Frustrating spins 3/2 on an edge-capped tetrahedron

All 5 sites have spin s = 3/2. H = Σ J Sᵢ·Sⱼ over 8 bonds:
J = 3 on 1–5, 2–5
J = 2 on 1–4, 2–4, 3–4
J = x on 1–2, 1–3, 2–3
As x rises from 0, bound the first point x* at which the ground state's total spin changes.

Bounds are rounded outwards (lower ones down, upper ones up), and the intercepts and slopes of the states' lines are rounded up. Percentages come from the printed bounds.

Write H = A + xB. For x ≤ 0, Lieb–Mattis applies to the sublattices {1,2,3} and {4,5}, of spins 3×3/2 = 9/2 and 2×3/2 = 3, so S = 3/2. Let E be the lowest energy with S = 3/2, and F that of the other 7 sectors. Certified diagonalization (<0.1 s) gives, at x = 0:
S | multiplets | energy ≥ | slope ⟨B⟩ ≤
1/2 | 20 | −30.486 | 1.694
3/2 | 34 | −34.002 | 6.300
5/2 | 36 | −29.342 | 6.108
7/2 | 30 | −22.615 | 5.992
9/2 | 20 | −13.724 | 5.983
The 3 sectors left out have energy ≥ −2.579.

Split B into solvable pieces, with S(…) summing spins:
  0.5 S(1,2,3)² ≥ 0.5×(1/2)×(3/2) = 0.375
Subtract the squares' s(s+1) terms, 1.5×3.75 = 5.625. So B ≥ 0.375 − 5.625 = −5.25. By Weyl, F ≥ −30.486 − 5.25x while E's state at x = 0 gives E ≤ −34.001 + 6.3x, so x* ≥ 3.515/11.55 ≥ 0.304.

E and F are concave, so they lie above their chords and below their states' lines ⟨A⟩ + x⟨B⟩. The spin holds while one of E's lines is under F's chords, and has changed once one of F's lines is under E's chords. A coarse scan first finds the spin changed at x = 1, so start there.
x = 1: E ≥ −28.296 with line −32.25 + 3.955x, and F ≥ −29.198 (S = 1/2) with line −29.774 + 0.578x.
  −34.001 + 6.3x minus F's chord is −3.515 at 0 and 1.497 at 1, so x* ≥ 1×3.515/5.012 ≥ 0.70.
  −29.774 + 0.578x minus E's chord is 4.228 at 0 and −0.9 at 1, so x* ≤ 1×4.228/5.128 ≤ 0.83.
x = 0.75: E ≥ −29.507 with line −33.569 + 5.419x, and F ≥ −29.406 (S = 1/2) with line −30.198 + 1.058x.
  [0, 0.75] is safe: at worst, at 0.75, −29.504 < −29.406.
  −33.569 + 5.419x minus F's chord is −0.09875 at 0.75 and 1.048 at 1, so x* ≥ 0.75 + 0.25×0.09875/1.14675 ≥ 0.7715.
  −30.198 + 1.058x minus E's chord is 0.1025 at 0.75 and −0.844 at 1, so x* ≤ 0.75 + 0.25×0.1025/0.9465 ≤ 0.7771.
x = 0.78: E ≥ −29.3452 with line −33.4964 + 5.3222x, and F ≥ −29.3746 (S = 1/2) with line −30.1622 + 1.0099x.
  −33.4964 + 5.3222x minus F's chord is −0.09875 at 0.75 and 0.029516 at 0.78, so x* ≥ 0.75 + 0.03×0.09875/0.128266 ≥ 0.7730.
  −30.1622 + 1.0099x minus E's chord is 0.102225 at 0.75 and −0.029278 at 0.78, so x* ≤ 0.75 + 0.03×0.102225/0.131503 ≤ 0.7734.

So 0.7730 ≤ x* ≤ 0.7734. The width is 0.052% of the lower end, and Weyl's bound reached 39% of that end. To first order in x, S = 1/2 would cross at (−30.486 + 34.002)/(6.3 − 1.694) ≈ 0.763. Classical spins start to cant near 0.667. Further diagonalization finds a ground state with S = 1/2 at x = 0.775, 1 and 2; S = 3/2 at x = 3, 4 and 6; S = 5/2 at x = 10 and 20.